A one-dimensional mixture of three Bose gases with contact repulsion

Spinless particles fill an infinite line, with ħ = 1, total density 1 and pair potentials λc δ(x − x′). We bound the ground-state energy per particle, E, at λ = 0.02, 0.1, 0.5 and 10.

Species | Density | Mass | c with A | c with B | c with C
A (boson) | 0.4 | 1 | 4 | 3 | 1
B (boson) | 0.3 | 1 | 3 | 3 | 2
C (boson) | 0.3 | 0.5 | 1 | 2 | 2

Bounds on E and e(γ) are rounded outwards (lower ones down, upper ones up). Gaps come from the printed numbers.

A Lieb–Liniger gas of density n, inverse mass μ and coupling g has the energy density μn³e(γ)/2, with γ = g/(μn). Here e rises from γ at weak coupling to π²/3, and is enclosed from its integral equation, at the unrounded γ. The lowest state of any symmetry is bosonic, so this is a lower bound for any set of species that share μ and g. Split H into such pieces, where the μ's of those that hold a species add to at most its 1/mass, and the g's of those that hold a pair to at most its λc. The pieces' energies add to a lower bound.

λ | Piece | n | μ | g | γ | e(γ) ≥ | Energy
0.02 | ABC | 1 | 0.36 | 0.02 | 0.0556 | 0.05019 | 0.009034
0.02 | AB | 0.7 | 0.5 | 0.04 | 0.114 | 0.09873 | 0.008466
0.02 | A | 0.4 | 0.14 | 0.02 | 0.357 | 0.2747 | 0.001231
0.02 | C | 0.3 | 1.64 | 0.02 | 0.0407 | 0.03727 | 0.000825
So E ≥ 0.01955. Unused coupling: BC 0.02.
0.1 | ABC | 1 | 0.39 | 0.1 | 0.256 | 0.2055 | 0.04007
0.1 | AB | 0.7 | 0.48 | 0.195 | 0.580 | 0.4142 | 0.03410
0.1 | BC | 0.6 | 0.13 | 0.005 | 0.0641 | 0.05748 | 0.00081
0.1 | A | 0.4 | 0.13 | 0.105 | 2.02 | 1.056 | 0.00439
0.1 | C | 0.3 | 1.48 | 0.095 | 0.214 | 0.1749 | 0.00349
So E ≥ 0.0828. Unused coupling: AB 0.005, BC 0.095.
0.5 | ABC | 1 | 0.43 | 0.5 | 1.16 | 0.7163 | 0.1540
0.5 | AB | 0.7 | 0.51 | 0.96 | 2.69 | 1.267 | 0.1108
0.5 | BC | 0.6 | 0.06 | 0.037 | 1.03 | 0.6526 | 0.0042
0.5 | A | 0.4 | 0.06 | 0.54 | 22.5 | 2.778 | 0.0053
0.5 | C | 0.3 | 1.51 | 0.463 | 1.02 | 0.6499 | 0.0132
So E ≥ 0.287. Unused coupling: AB 0.04, BB 0.003, BC 0.463.
10 | ABC | 1 | 1 | 10 | 10.0 | 2.310 | 1.155
10 | C | 0.3 | 1 | 10 | 33.3 | 2.929 | 0.040
So E ≥ 1.19. Unused coupling: AA 30, AB 20, BB 20, BC 10.

From above, a group of species shares one Lieb–Liniger wavefunction, with μ averaged over its particles and g over its pairs. Groups that overlap are independent, and add the mean field λc n n′ for each two of their species. Separate domains divide the line; n is then the density inside one, and its energy is weighted by its share.

λ | Group | Domain (share) | n | μ | g | γ | e(γ) ≤ | Energy
0.02 | A | 1 (0.66) | 20/33 | 1 | 0.08 | 0.132 | 0.1128 | 0.008287
0.02 | C | 1 (0.66) | 5/11 | 2 | 0.04 | 0.0440 | 0.04021 | 0.002492
0.02 | B | 2 (0.34) | 15/17 | 1 | 0.06 | 0.0680 | 0.06078 | 0.007098
Mean field adds 0.003636, so E ≤ 0.02152.
0.1 | A | 1 (0.66) | 20/33 | 1 | 0.4 | 0.660 | 0.4604 | 0.03382
0.1 | C | 1 (0.66) | 5/11 | 2 | 0.2 | 0.220 | 0.1794 | 0.01112
0.1 | B | 2 (0.34) | 15/17 | 1 | 0.3 | 0.340 | 0.2634 | 0.03076
Mean field adds 0.01818, so E ≤ 0.0939.
0.5 | A | 1 (0.67) | 40/67 | 1 | 2 | 3.35 | 1.441 | 0.1027
0.5 | C | 1 (0.67) | 30/67 | 2 | 1 | 1.12 | 0.6950 | 0.0418
0.5 | B | 2 (0.33) | 10/11 | 1 | 1.5 | 1.65 | 0.9220 | 0.1143
Mean field adds 0.0896, so E ≤ 0.349.
10 | AB | 1 (0.67) | 70/67 | 1 | 1630/49 | 31.8 | 2.915 | 1.114
10 | C | 2 (0.33) | 10/11 | 2 | 20 | 11.0 | 2.378 | 0.590
So E ≤ 1.71.

Method | λ = 0.02 | λ = 0.1 | λ = 0.5 | λ = 10
E ≥, pieces of one species (0.02 s per λ) | 0.00910 | 0.0360 | 0.105 | 0.22
E ≥, pieces of up to two species (0.05 s) | 0.01775 | 0.0738 | 0.243 | 0.72
E ≥, pieces of up to three species (0.06 s) | 0.01955 | 0.0828 | 0.287 | 1.19
E ≤, all independent | 0.02231 | 0.1021 | 0.436 | 6.83
E ≤, one group | 0.02219 | 0.1000 | 0.392 | 1.75
E ≤, all apart | 0.02741 | 0.1202 | 0.444 | 1.71
E ≤, best grouping | 0.02152 | 0.0939 | 0.349 | 1.71
best gap/upper bound | 9.2% | 12% | 18% | 30%